Local energies for the Bose–Hubbard model on a graph of eight sites and twelve bonds

The bonds ⟨ij⟩ are 1–2, 1–3, 2–4, 2–5, 3–6, 3–7, 3–8, 4–7, 5–8, 6–7, 6–8, 7–8. N bosons have H = −Σ t(bᵢ†bⱼ + bⱼ†bᵢ) + Σ U nᵢ(nᵢ − 1)/2. Enclose the lowest eigenvalue E₀ for
  (a) N = 2; t = 2 on 1–2, 1–3, 2–4, 2–5, 4–7, 5–8 and 1 elsewhere; U = 20 on sites 2, 6, −1 on sites 1, 4, 5 and 12 elsewhere
  (b) N = 2; t = 1; U = 3

Bounds are rounded outwards (lower ones down, upper ones up). Percentages come from the rounded numbers as printed.

(a) Use the symmetric wavefunction ψ of the N positions, labelled by the sites' occupations. A hop from a site with n bosons then carries a factor n. No off-diagonal element is positive, so by Perron–Frobenius some ground state is nonnegative and has every symmetry. Up to the site permutations (1 4 5)(3 7 8) and (1 4)(3 7), the amplitudes (with their weights) are ψ₁ on 20000000 (3), ψ₂ on 11000000 (6), ψ₃ on 10100000 (6), ψ₄ on 10010000 (6), ψ₅ on 10000100 (6), ψ₆ on 10000010 (12), ψ₇ on 02000000 (1), ψ₈ on 01100000 (6), ψ₉ on 01000100 (2), ψ₁₀ on 00200000 (3), ψ₁₁ on 00100100 (6), ψ₁₂ on 00100010 (6), ψ₁₃ on 00000200 (1). The weight w counts the configurations that share an amplitude, times N!/Π nᵢ!. H is symmetric for the squared norm Σ wψ², and ⟨H⟩ = Σ wψ(Hψ)/Σ wψ². On the amplitudes, H acts as
  (Hψ)₁ = −ψ₁ − 4ψ₂ − 4ψ₃
  (Hψ)₂ = −2ψ₁ − 4ψ₄ − 2ψ₇ − 2ψ₈
  (Hψ)₃ = −2ψ₁ − ψ₅ − 2ψ₆ − 2ψ₈ − 2ψ₁₀
  (Hψ)₄ = −4ψ₂ − 4ψ₆
  (Hψ)₅ = −ψ₃ − 2ψ₆ − 2ψ₉ − 2ψ₁₁
  (Hψ)₆ = −ψ₃ − 2ψ₄ − ψ₅ − ψ₆ − 2ψ₈ − 2ψ₁₂
  (Hψ)₇ = −12ψ₂ + 20ψ₇
  (Hψ)₈ = −2ψ₂ − 2ψ₃ − 4ψ₆ − 2ψ₈ − ψ₉
  (Hψ)₉ = −6ψ₅ − 3ψ₈
  (Hψ)₁₀ = −4ψ₃ + 12ψ₁₀ − 2ψ₁₁ − 4ψ₁₂
  (Hψ)₁₁ = −2ψ₅ − ψ₁₀ − 2ψ₁₁ − 2ψ₁₂ − ψ₁₃
  (Hψ)₁₂ = −4ψ₆ − 2ψ₁₀ − 2ψ₁₁ − 2ψ₁₂
  (Hψ)₁₃ = −6ψ₁₁ + 20ψ₁₃
The row sums are −9, −10, −9, −8, −7, −9, 8, −11, −9, 2, −8, −10, 14, so E₀ ≥ −11 (Gershgorin).

For any positive ψ, the lowest level is a weighted average of the entry-by-entry ratios Hψ/ψ, as the overlap of ψ with that nonnegative ground state shows. So the least ratio is a lower bound (Barta), while ⟨H⟩ is an upper bound. ψ = (4, 4, 3, 3, 2, 3, 2, 4, 3, 2, 2, 3, 1) gives Hψ = (−32, −32, −28, −28, −19, −28, −8, −37, −24, −4, −17, −26, 8), with ratios of about −8, −8, −9.33, −9.33, −9.5, −9.33, −4, −9.25, −8, −2, −8.5, −8.67, 8. The least gives E₀ ≥ −19/2 = −9.5, and ⟨H⟩ = (−384 − 768 − 504 − 504 − 228 − 1008 − 16 − 888 − 144 − 24 − 204 − 468 + 8)/(48 + 96 + 54 + 54 + 24 + 108 + 4 + 96 + 18 + 12 + 24 + 54 + 1) = −5132/593 ≤ −8.6543.

ψ = (16, 16, 14, 14, 10, 15, 7, 20, 14, 6, 8, 13, 2) gives Hψ = (−136, −142, −124, −124, −88, −133, −52, −174, −120, −52, −70, −114, −8), with ratios of about −8.5, −8.875, −8.86, −8.86, −8.8, −8.87, −7.43, −8.7, −8.57, −8.67, −8.75, −8.77, −4. The least gives E₀ ≥ −71/8 = −8.875, and ⟨H⟩ = (−6528 − 13632 − 10416 − 10416 − 5280 − 23940 − 364 − 20880 − 3360 − 936 − 3360 − 8892 − 16)/(768 + 1536 + 1176 + 1176 + 600 + 2700 + 49 + 2400 + 392 + 108 + 384 + 1014 + 4) ≤ −8.7771.

Hence −8.875 ≤ E₀ ≤ −8.7771, a gap of 1.3% of the trial energy's depth below the best unsymmetrized configuration (at −1). Numerically (uncertified) E₀ ≈ −8.7790, so the lower bound has 98% of the slack.

(b) Now
  (Hψ)₁ = 3ψ₁ − 2ψ₂ − 2ψ₃
  (Hψ)₂ = −ψ₁ − 2ψ₄ − ψ₇ − ψ₈
  (Hψ)₃ = −ψ₁ − ψ₅ − 2ψ₆ − ψ₈ − ψ₁₀
  (Hψ)₄ = −2ψ₂ − 2ψ₆
  (Hψ)₅ = −ψ₃ − 2ψ₆ − ψ₉ − ψ₁₁
  (Hψ)₆ = −ψ₃ − ψ₄ − ψ₅ − ψ₆ − ψ₈ − ψ₁₂
  (Hψ)₇ = −6ψ₂ + 3ψ₇
  (Hψ)₈ = −ψ₂ − ψ₃ − 2ψ₆ − 2ψ₈ − ψ₉
  (Hψ)₉ = −3ψ₅ − 3ψ₈
  (Hψ)₁₀ = −2ψ₃ + 3ψ₁₀ − 2ψ₁₁ − 4ψ₁₂
  (Hψ)₁₁ = −ψ₅ − ψ₁₀ − 2ψ₁₁ − 2ψ₁₂ − ψ₁₃
  (Hψ)₁₂ = −2ψ₆ − 2ψ₁₀ − 2ψ₁₁ − 2ψ₁₂
  (Hψ)₁₃ = −6ψ₁₁ + 3ψ₁₃
The row sums are −1, −5, −6, −4, −5, −6, −3, −7, −6, −5, −7, −8, −3, so E₀ ≥ −8.

ψ = (1, 1, 2, 1, 2, 2, 1, 2, 2, 3, 4, 4, 3) gives Hψ = (−3, −6, −12, −6, −12, −13, −3, −13, −12, −19, −24, −26, −15), with ratios of about −3, −6, −6, −6, −6, −6.5, −3, −6.5, −6, −6.33, −6, −6.5, −5. The least gives E₀ ≥ −13/2 = −6.5, and ⟨H⟩ = (−9 − 36 − 144 − 36 − 144 − 312 − 3 − 156 − 48 − 171 − 576 − 624 − 45)/(3 + 6 + 24 + 6 + 24 + 48 + 1 + 24 + 8 + 27 + 96 + 96 + 9) = −192/31 ≤ −6.1935.

ψ = (3, 5, 9, 5, 9, 10, 4, 10, 9, 14, 17, 19, 11) gives Hψ = (−19, −27, −56, −30, −55, −62, −18, −63, −57, −86, −106, −120, −69), with ratios of about −6.33, −5.4, −6.22, −6, −6.11, −6.2, −4.5, −6.3, −6.33, −6.14, −6.24, −6.32, −6.27. The least gives E₀ ≥ −19/3 ≥ −6.3334, and ⟨H⟩ = (−171 − 810 − 3024 − 900 − 2970 − 7440 − 72 − 3780 − 1026 − 3612 − 10812 − 13680 − 759)/(27 + 150 + 486 + 150 + 486 + 1200 + 16 + 600 + 162 + 588 + 1734 + 2166 + 121) ≤ −6.2206.

Hence −6.3334 ≤ E₀ ≤ −6.2206, a gap of 1.8% of the trial energy's depth below the best unsymmetrized configuration (at 0). Numerically E₀ ≈ −6.2270, so the lower bound has 94% of the slack.